The order of the low levels of BeHeH⁵⁺ (line with spacings R and 2R, R = 1 bohr)

Two electrons move in the continuum around fixed nuclei: Be, He and H lie on a line in that order, with spacings R and 2R, where R = 1. In atomic units Ĥ = h₁ + h₂ + 1/r₁₂, with h = −∇²/2 − 4/r_Be − 2/r_He − 1/r_H. Energies omit the nuclear repulsion, 8/1 + 2/2 + 4/3 ≈ 10.333. The point group is C∞v, of whose rotations about the z axis only multiples of 45° are used to sort the states. Levels are numbered 1¹Σ⁺, 2¹Σ⁺, … in each sector. How much of their order can be proved?

Bounds are rounded outwards (lower ones down, upper ones up). Gaps come from the printed numbers.

The states of h below −1.27 are counted by the eigenvalues above 1 of its Birman–Schwinger kernel. Expanding that in 1950 Sturmians, with a bound on the rest, shows that eigenvalue number 28 is at most 0.98, so there are only 27: 9×σ + 5×π + 3×δ + φ. Gaussian orbitals |i⟩ approximate those, and 2×π + 3×σ more allow for correlation. Bounds on their residuals prove h ≥ Σ eᵢ|i⟩⟨i| − 1.27(1 − P), where P projects on all 34. These are the main ones used below, with their radius about the centre of charge, their mean inverse distance from each kind of centre (which shows where they sit) and their e:

orbital | √⟨r²⟩ | ⟨1/r_Be⟩ | ⟨1/r_He⟩ | ⟨1/r_H⟩ | e
1σ | 0.800 | 3.94 | 1.07 | 0.34 | −10.393
2σ | 0.748 | 1.25 | 2.32 | 0.47 | −5.855
1π | 1.22 | 1.12 | 0.91 | 0.36 | −3.955
3σ | 1.71 | 1.06 | 0.65 | 0.32 | −3.451
4σ | 1.9 | 0.65 | 0.76 | 0.94 | −2.997
5σ | 1.9 | 0.73 | 0.88 | 0.38 | −2.563
2π | 1.8 | 0.68 | 0.71 | 0.45 | −2.478
1δ | 2.0 | 0.60 | 0.58 | 0.33 | −2.181

Without repulsion a configuration has its bare energy, the sum of its e. A state with an electron outside P is only known to lie above −10.393 − 1.27 = −11.663, a ceiling on every bound from these orbitals. Bazley's projection restores part of the repulsion: by Cauchy–Schwarz, 1/r₁₂ is at least the operator that is (Q r₁₂ Q)⁻¹ on a set Q of configurations and 0 elsewhere, so that replacement lowers every level. Here Q holds all 1156 products, and the true Ĥ in the same space gives upper bounds (18 s). Each gap is relative to the level's distance below the one-electron ion at −10.388.

level | leading configuration (uncertified) | its bare energy | lower | upper | gap
1¹Σ⁺ | (1σ)² 97% | −10.393 − 10.393 = −20.786 | −18.691 | −18.471 | 2.7%
1³Σ⁺ | 1σ 2σ 99% | −10.393 − 5.855 = −16.248 | −15.294 | −15.272 | 0.45%
2¹Σ⁺ | 1σ 2σ 96% | −10.393 − 5.855 = −16.248 | −15.092 | −15.009 | 1.8%
1³Π | 1σ 1π 97% | −10.393 − 3.955 = −14.348 | −13.426 | −13.395 | 1.0%
1¹Π | 1σ 1π 94% | −10.393 − 3.955 = −14.348 | −13.342 | −13.282 | 2.1%
2³Σ⁺ | 1σ 3σ 88% | −10.393 − 3.451 = −13.844 | −13.067 | −13.045 | 0.83%
3¹Σ⁺ | 1σ 3σ 67% | −10.393 − 3.451 = −13.844 | −13.003 | −12.964 | 1.5%
3³Σ⁺ | 1σ 4σ 87% | −10.393 − 2.997 = −13.390 | −12.872 | −12.853 | 0.77%
4¹Σ⁺ | 1σ 4σ 67% | −10.393 − 2.997 = −13.390 | −12.818 | −12.762 | 2.4%
4³Σ⁺ | 1σ 5σ 90% | −10.393 − 2.563 = −12.956 | −12.301 | −12.273 | 1.5%
5¹Σ⁺ | 1σ 5σ 87% | −10.393 − 2.563 = −12.956 | −12.287 | −12.248 | 2.1%
2³Π | 1σ 2π 93% | −10.393 − 2.478 = −12.871 | −12.278 | −12.254 | 1.3%
2¹Π | 1σ 2π 90% | −10.393 − 2.478 = −12.871 | −12.259 | −12.225 | 1.9%
1³Δ | 1σ 1δ 95% | −10.393 − 2.181 = −12.574 | −12.044 | −12.007 | 2.3%
1¹Δ | 1σ 1δ 94% | −10.393 − 2.181 = −12.574 | −12.043 | −12.004 | 2.4%

The same calculation puts every other level at −11.945 or above, so exactly 5·1 + 3·2 + 4·3 + 3·6 = 41 states lie lower, counting each level's spin and spatial degeneracy. The proved order is 1¹Σ⁺ < 1³Σ⁺ < 2¹Σ⁺ < 1³Π < 1¹Π < 2³Σ⁺ < 3¹Σ⁺ < 3³Σ⁺ < 4¹Σ⁺ < {4³Σ⁺, 5¹Σ⁺, 2³Π, 2¹Π} < {1³Δ, 1¹Δ}, with chains of overlapping enclosures in braces. Within braces, 4³Σ⁺ lies below 2¹Π.

Separate Temple–Lehmann bounds with correlated Gaussians narrow 1¹Σ⁺ to [−18.48493510, −18.48492593], 1³Σ⁺ to [−15.2742035, −15.2741381] and 1³Π to [−13.400627, −13.400099].

Where one configuration makes up at least half of both a triplet and a singlet of the same symmetry, the best of these enclosures test Hund's rule. The means are those of the pure configuration in each spin:

configuration | levels | ⟨r₁₂⟩ | ⟨1/r₁₂⟩ | singlet − triplet | lower level
1σ 2σ | 1³Σ⁺, 2¹Σ⁺ | 1.15, 1.05 | 0.992, 1.28 | [0.1821381, 0.2652035] | triplet
1σ 1π | 1³Π, 1¹Π | 1.20, 1.11 | 0.997, 1.17 | [0.058099, 0.118627] | triplet
1σ 3σ | 2³Σ⁺, 3¹Σ⁺ | 1.41, 1.37 | 0.852, 1.02 | [0.042, 0.103] | triplet
1σ 4σ | 3³Σ⁺, 4¹Σ⁺ | 2.23, 2.21 | 0.561, 0.636 | [0.035, 0.110] | triplet
1σ 5σ | 4³Σ⁺, 5¹Σ⁺ | 1.75, 1.74 | 0.703, 0.738 | [−0.014, 0.053] | undecided
1σ 2π | 2³Π, 2¹Π | 1.88, 1.87 | 0.648, 0.685 | [−0.005, 0.053] | undecided
1σ 1δ | 1³Δ, 1¹Δ | 1.95, 1.95 | 0.595, 0.601 | [−0.036, 0.040] | undecided